Two qubits with XY exchange, and one mode with transverse coupling

With Pauli matrices X, Y, Z and an untruncated oscillator a, in units of a's quantum,
H = 1.5(Z₁ + Z₂) − 0.25(X₁X₂ + Y₁Y₂) + a†a + 0.4(X₁ − X₂)(a + a†).
Bound the ground energy E from below, by sums of squares and by constraints on the ground state's moments.

Bounds are rounded outwards (lower ones down, upper ones up). Gaps and percentages come from the printed numbers.

H is real and commutes with Z₁Z₂(−1)^(a†a) and the relabelling (2 → 1, 1 → 2, a → −a). A Ritz state with up to 6 quanta gives E ≤ −3.07809568, which is S ≈ 0.0781 below the uncoupled level at −3.000. Dropping the square A†A with A = 0.4(X₁ − X₂) + a leaves −0.32 + 1.5(Z₁ + Z₂) + 0.07X₁X₂ − 0.25Y₁Y₂, so E ≥ −3.3371, a gap of 3.3 S.

Any other squares A†A may be dropped too, if what remains acts on the qubits alone. Letting A combine a, a† and qubit operators of the same symmetry gives −3.07893, closing 99.7% of that gap. Further terms in A, the best pair first, with the runners-up in brackets:
X₁X₂a and X₁X₂a†: −3.078127, 99.99% closed (in their place, the pair with Z₁Z₂a would reach about −3.078167 and that with Y₁Y₂a −3.078221).

Pruned and rounded, such a certificate is H = R + Σ Qᵢⱼvᵢ†vⱼ, with Q positive semidefinite and given by its lower triangle:
v = (X₁ − X₂, i(Y₁ − Y₂), a, a†),
Q = [0.449; −0.435, 0.431; 0.247, −0.157, 0.938; 0.153, −0.157, 0, 0.062].
Expanding reproduces H's terms with oscillators, here up to adjoints and relabelling:
X₁a: 0.247 + 0.153 = 0.4
a†a: 0.938 + 0.062 = 1
iY₁a: 0.157 − 0.157 = 0
What remains is R = −1.822 + 0.63(Z₁ + Z₂) + 0.648X₁X₂ + 0.612Y₁Y₂, whose lowest eigenvalue gives E ≥ −3.083. This short version closes 98% of the first gap.

Allowing every A that is linear in the oscillator is the same as minimizing ⟨H⟩ over moments of degree 2 with all ⟨A†A⟩ ≥ 0, and gives −3.0780974. An eigenstate also has ⟨[H, O]⟩ = 0.
A ground state has ⟨O†[H, O]⟩ ≥ 0 as well, since O cannot lower its energy. One case limits the fourth moment:
O = a²: ⟨0.8(X₁a†²a − X₂a†²a) + 2a†²a²⟩ ≤ 0.

In the table O runs over the products whose commutator fits the degree, and ⟨Oᵢ†[H, Oⱼ]⟩ is a positive matrix. A row keeps the bound from a subset of its constraints if that came out higher.
constraints | moments | lower bound | gap/S | time
degree 2: squares | 19 | −3.0780974 | 2.2e-5 | 10 ms
and [H, O] | 19 | −3.07809638 | 9.0e-6 | 10 ms
and O†[H, O] | 19 | −3.07809638* | 9.0e-6 | 40 ms
degree 4: squares alone | 44 | −3.0780974 | 2.2e-5 | 20 ms
and O†[H, O] for O = a² | 44 | −3.07809599 | 4.0e-6 | 30 ms
and [H, O] | 44 | −3.07809583 | 1.9e-6 | 30 ms
and O†[H, O] | 44 | −3.07809571 | 3.8e-7 | 60 ms
*Proved, but the solver was too inaccurate to tell whether these constraints give more.
Squares of degree 4 alone gain nothing, as their quartic terms cannot cancel. The solver's residuals are bounded with the ground state's ‖aᵏψ‖ ≤ 0.8ᵏ, which follows from taking those powers for O. Maximizing ⟨H⟩ under the last row's constraints gives E ≤ −3.0780956 with no trial state.

With ⟨H⟩ held below the Ritz bound, the sixth row encloses these moments of the equal mixture of ground states:
moment | first row's optimum (uncertified) | proved
⟨Z₁⟩ | −0.980 | [−0.9805, −0.9804]
⟨X₁X₂⟩ | −0.046 | [−0.0457, −0.0456]
⟨Y₁Y₂⟩ | 0.008 | [0.0080, 0.0081]
⟨X₁a⟩ | −0.108 | [−0.1078, −0.1077]
⟨a²⟩ | 0.086 | [0.0861, 0.0862]
⟨a†a⟩ | 0.026 | [0.0262, 0.0263]